Replacing the long-range repulsion in a 10-dot piece of the triangular lattice by a short-range lower bound

The dots, with one orbital each, lie on a triangular grid:

         1
   2   3   4
 5   6   7   8
   9  10

The 18 nearest-neighbour bonds are 2–3–4, 5–6–7–8, 9–10, 1–3, 1–4, 2–5, 2–6, 3–6, 3–7, 4–7, 4–8, 5–9, 6–9, 6–10 and 7–10. The Hamiltonian is H = −t Σ hᵢⱼ + U Σ nᵢ↑nᵢ↓ + Σ Vᵢⱼnᵢnⱼ, where hᵢⱼ = Σσ (c†ᵢσ cⱼσ + h.c.) hops along a bond. Here t = 1 and U = 4, so energies are in units of t. The last sum has each pair of dots once. At r spacings apart, Vᵢⱼ is 1.6/r rounded to 0.01.

E₀ is the lowest energy of this finite extended Hubbard model with four electrons. How much of the repulsion can a short-range model keep, while staying below it as an operator?

Bounds are rounded outwards (lower ones down, upper ones up), and the uniform repulsion W is rounded down. Errors come from the printed numbers.

Up to one-body terms the repulsion is ½Σᵢⱼ Vᵢⱼnᵢnⱼ, with Vᵢᵢ = U. Its rows for inequivalent dots are:
dot 1: 4.00, 0.92, 1.60, 1.60, 0.60, 0.80, 0.92, 0.80, 0.53, 0.60
dot 2: 0.92, 4.00, 1.60, 0.80, 1.60, 1.60, 0.92, 0.60, 0.92, 0.80
dot 3: 1.60, 1.60, 4.00, 1.60, 0.92, 1.60, 1.60, 0.92, 0.80, 0.92
dot 4: 1.60, 0.80, 1.60, 4.00, 0.60, 0.92, 1.60, 1.60, 0.60, 0.80
dot 5: 0.60, 1.60, 0.92, 0.60, 4.00, 1.60, 0.80, 0.53, 1.60, 0.92
dot 6: 0.80, 1.60, 1.60, 0.92, 1.60, 4.00, 1.60, 0.80, 1.60, 1.60

Put xᵢ = nᵢ − ρᵢ, with ρ = (0.38, 0.27, 0.36, 0.57, 0.47, 0.47, 0.36, 0.38, 0.47, 0.27) rounded from the symmetry-averaged density of H's numerical ground state, so that Σxᵢ = 0; all eigenvalues below are on such neutral vectors. If V − W is positive semidefinite on them, dropping ½x·(V − W)x can only lower the energy. This is Onsager's argument, and it leaves the repulsion W and a one-body potential. The simpler model's ground state, tried in the full H, also gives an upper bound. A uniform on-site W can be as large as V's least eigenvalue, 1.772, whose charge pattern is (0.18, 0.34, −0.51, 0.00, −0.29, 0.00, 0.51, −0.18, 0.29, −0.34). With W = 1.77, the dropped term's mean in H's numerical ground state is spread over V's eigenvectors as follows.

eigenvalue v | ⟨x²⟩ along it | ½(v − 1.77)⟨x²⟩
1.772 | 0.3495 | 0.0003
1.905 | 0.4090 | 0.028
2.043 | 0.4163 | 0.057
2.115 | 0.3882 | 0.067
2.318 | 0.3251 | 0.089
3.080 | 0.2897 | 0.190
3.107 | 0.2969 | 0.198
4.233 | 0.2441 | 0.301
5.431 | 0.0869 | 0.159

A small semidefinite program then chooses, for each of two ranges, a W that is positive semidefinite on neutral vectors and makes that mean nearly least, and V − W ⪰ 0 is checked exactly after rounding. The table has one entry of each symmetry class where some W isn't 0.

dot or pair | V | W on-site | W up to one bond
1 | 4.00 | 2.22 | 3.00
2 | 4.00 | 1.69 | 2.65
3 | 4.00 | 1.61 | 2.75
4 | 4.00 | 1.99 | 3.09
5 | 4.00 | 1.94 | 3.04
6 | 4.00 | 2.00 | 2.59
1–3 | 1.60 | 0 | 0.55
1–4 | 1.60 | 0 | 0.75
2–3 | 1.60 | 0 | 0.47
2–5 | 1.60 | 0 | 0.57
2–6 | 1.60 | 0 | 0.40
3–4 | 1.60 | 0 | 0.59
3–6 | 1.60 | 0 | 0.47
3–7 | 1.60 | 0 | 0.53
5–6 | 1.60 | 0 | 0.49
5–9 | 1.60 | 0 | 0.74

Each interacting model's energy is certified by Cholesky factorization in every spin sector, in about 0.4 s. The best determinant found gives −4.902, which is 0.302 above the last row's upper bound. Errors are measured from that bound, as shares of this correlation energy.

W | largest eigenvalue of V − W | dropped term's mean in H's state | Σ⟨nᵢ↑nᵢ↓⟩ in the simpler model | E₀ ≥ | E₀ ≤ | lower bound's error
none (Hartree) | 5.43 | 3.572 | 0.41 | −9.033 | −4.855 | 1268%
uniform on-site | 3.66 | 1.089 | 0.29 | −6.351 | −5.137 | 380%
on-site | 3.46 | 0.900 | 0.28 | −6.160 | −5.141 | 317%
up to one bond | 1.09 | 0.203 | 0.25 | −5.413 | −5.199 | 69%
all of V | 0.00 | 0.000 | 0.25 | −5.205 | −5.204 | –

Cutting V off in the fluctuations x, while keeping the one-body potential, isn't safe. Taking U alone or U and the bonds' Vᵢⱼ as W leaves least eigenvalues of −2.23 and −2.30 in V − W, and gives energies of about −3.239 and −5.048, both above E₀.